A Delsarte–Yudin test of an eigenspace embedding of the M23 graph as a ground state of 1/r on S²¹

N = 253 classical particles lie on the unit sphere in ℝ²², and r is the chord between two. The energy E sums 1/r over all 31878 pairs, and E₀ is its minimum. The candidate is the vertices of the M23 graph, which is distance-regular with intersection array {112, 75; 1, 60}, projected on the eigenspace −26 of its adjacency matrix and normalized.

Bounds are rounded outwards (lower ones down, upper ones up). Unlike other decimals, differences from a bound (also as percentages) use its printed value, and shares of the slack are rounded so that they add up.

A vertex has 112, 140 others at graph distances 1, 2. The eigenvalue equation for the inner products t_i at distance i reads 112t₁ = −26, 1 + 36t₁ + 75t₂ = −26t₁, so they are −13/56, 5/28. Their squares sum to 23/2 over all vertices, which confirms the dimension 253/(23/2) = 22.

With t = x·y = 1 − r²/2, a pair has f(t) = 1/(2 − 2t)^(1/2). The zonal polynomials of S²¹ are P₁ = t, P₂ = (22t² − 1)/21, P₃ = (8t³ − t)/7, P₄ = (208t⁴ − 48t² + 1)/161, … Decimals are calculated from unrounded values, and then rounded.
t | partners n | f | P₂ | P₃ | P₄
−13/56 | 112 | 0.6370220573 | 97/10976 | 2899/153664 | −0.0061035
5/28 | 140 | 0.7801894976 | −39/2744 | −365/19208 | −533/268912
So E/N = ½ Σ n f = 90.28650004. The candidate's structure factors S_k = 1 + Σ n P_k are S₁ = 0, S₂ = 0, S₃ = 621/1372, S₄ = 1495/38416, so it's a 2-design. Any configuration's S_k are sums of squares, and for h = Σ c_k P_k,
2E/N = 253c₀ − h(1) + Σ n (f − h) + Σ_(k≥1) c_k S_k.
A bound needs h ≤ f and c₁, c₂, … ≥ 0.

Interpolating f at its own −13/56, −13/56, 5/28, 5/28 gives Newton coefficients 0.6370220573, 0.2585017044, 0.2193249482, 0.2148158325, and h = 0.7195427714 + 0.3809496286 P₁ + 0.2679417686 P₂ + 0.1879638534 P₃. It proves E₀/N ≥ 90.2439, and misses the candidate by (c₃S₃)/2 ≈ 0.043.

In an ideal 3-design, the 252 partners would have Σt = −1, Σt² = 21/2, Σt³ = −1. Gauss quadrature puts them at the roots of 460t² + 42t − 19, that is at −0.254, 0.1626, with weights 100.79, 151.21. Let h touch f nearby. The divided differences of f at −1/4, −1/4, 1/6, 1/6 are
order 0: 0.632455532, 0.632455532, 0.7745966692, 0.7745966692
order 1: 0.2529822128, 0.3411387293, 0.4647580015
order 2: 0.2115756396, 0.2966862534
order 3: 0.2042654732
Newton's products expand as
t + 1/4 = 1/4 + P₁
(t + 1/4)² = 19/176 + (1/2) P₁ + (21/22) P₂
(t + 1/4)²(t − 1/6) = 5/1056 + (5/48) P₁ + (7/22) P₂ + (7/8) P₃
So h = 0.7195088033 + 0.3800476861 P₁ + 0.2669521247 P₂ + 0.178732289 P₃. The slack f − h = (t + 1/4)²(t − 1/6)² f⁽⁴⁾(ξ)/24 is nonnegative, like every derivative of f. Hence E₀/N ≥ (253c₀ − h(1))/2 ≈ (253 × 0.7195088033 − 1.545240903)/2, and
90.2452 ≤ E₀/N ≤ 90.2866.

These bounds differ by 0.0414, which is 8.4% of the 0.495 saved over random positions. Of the slack, 1.0% comes from t = −13/56, 0.9% from t = 5/28 and 98.1% from S₃.

Lower degrees give 88.9 (degree 1, contacts at −0.004) and 89.70 (degree 2, contacts at −1, 0.038).